A pseudospin-7/2 Bose gas with collision energies 3, 0, 2, 3: bounds for all particle numbers

N bosons share the 8 states of a pseudospin f = 7/2, such as the lowest Landau level of a sphere with 7 vortices. With n_F the number of pairs of total spin F = 1, 3, 5, 7,
H = 3 n₁ + 2 n₅ + 3 n₇.
Bound the ground-state energy E_N for every N, and the energy per pair e = lim 2E_N/N².

Bounds are rounded outwards (lower ones down, upper ones up).

The energy per pair is linear in the fractions x_F of pairs with each F, and any condensate bounds it from above. In one Zeeman state the x_F are squared Clebsch–Gordan coefficients, and the energies are about 3 for |7/2⟩, 2.538 for |5/2⟩, 1.834 for |3/2⟩ and 2.235 for |1/2⟩. The lowest has x = (0, 10/33, 10/39, 63/143). Among all superpositions of two Zeeman states, the following have the two lowest interior minima. The state √p |7/2⟩ + √(1 − p) |−3/2⟩ has 3 p² + (787/429) (1 − p)² + (824/429) p(1 − p), which is 1349/858 ≤ 1.573 at p = 3/10. The state √p |3/2⟩ + √(1 − p) |−3/2⟩ has (787/429) p² + (787/429) (1 − p)² + (9740/3003) p(1 − p), which is 10379/6006 ≤ 1.729 at p = 1/2. A search over all 8 amplitudes finds nothing below the best of these, so e ≤ 1.573, with x ≈ (0, 0.371, 0.314, 0.315).

For k = 1, …, 7, the rank-k multipole's square, N + 2 Σ R_k(F) n_F with the 6j symbol R_k(F) = 8{7/2 7/2 F; 7/2 7/2 k}, isn't negative. So G_k = Σ R_k(F) x_F ≥ −1/(N − 1), which tends to 0. Minimizing over the x_F under such conditions bounds e from below. Start from e ≥ 0 at x₃ = 1, and each time impose the violated one that gains most.
1. G₁ = (−59 x₁ − 39 x₃ − 3 x₅ + 49 x₇)/63 is −13/21 there. Imposing G₁ ≥ 0 gives e ≥ 1.329, at x₃ = 49/88 and x₇ = 39/88. In its place, G₄ (which was −0.44) would give 0.990 and G₅ (which was −0.013) would give 0.069.
2. G₄ = (253 x₁ − 303 x₃ + 309 x₅ + 49 x₇)/693 is −7/33 there. Imposing G₄ ≥ 0 gives e ≥ 1.572, at x₃ = 49/132, x₅ = 49/156 and x₇ = 45/143.
All 7 now hold. As Σ x_F = 1,
3 x₁ + 2 x₅ + 3 x₇ = 1349/858 + (1981/1144) G₁ + (119/104) G₄ + (1129/429) x₁,
so for every N, (1349/858) N(N − 1) − (1645/572) N ≤ 2E_N ≤ (1349/858) N(N − 1).

The two sides meet: e = 1349/858, against a mean of 19/9 over all pair states. So the condensate √(3/10) |7/2⟩ + √(7/10) |−3/2⟩ is a global minimum, and any other also has G₁ = G₄ = x₁ = 0. Unrounded, the best condensate has G₁ = 0, G₂ = 0, G₃ ≈ 0.21, G₄ = 0, G₅ ≈ 0.11, G₆ ≈ 0.23, G₇ ≈ 0.084.

At finite N, the bounds on E_N are:
N | ≥ (same certificate) | ≥ (linear program at this N) | ≤ (diagonalization) | ≤ (condensate)
6 | 14.9 | 14.9 | 17.2 | 23.6
8 | 32.5 | 32.5 | 35.8 | 44.1
9 | 43.6 | 43.6 | 47.1 | 56.7
12 | 86.5 | 86.5 | 90.7 | 103.8
16 | 165.6 | 165.6 | 171.5 | 188.7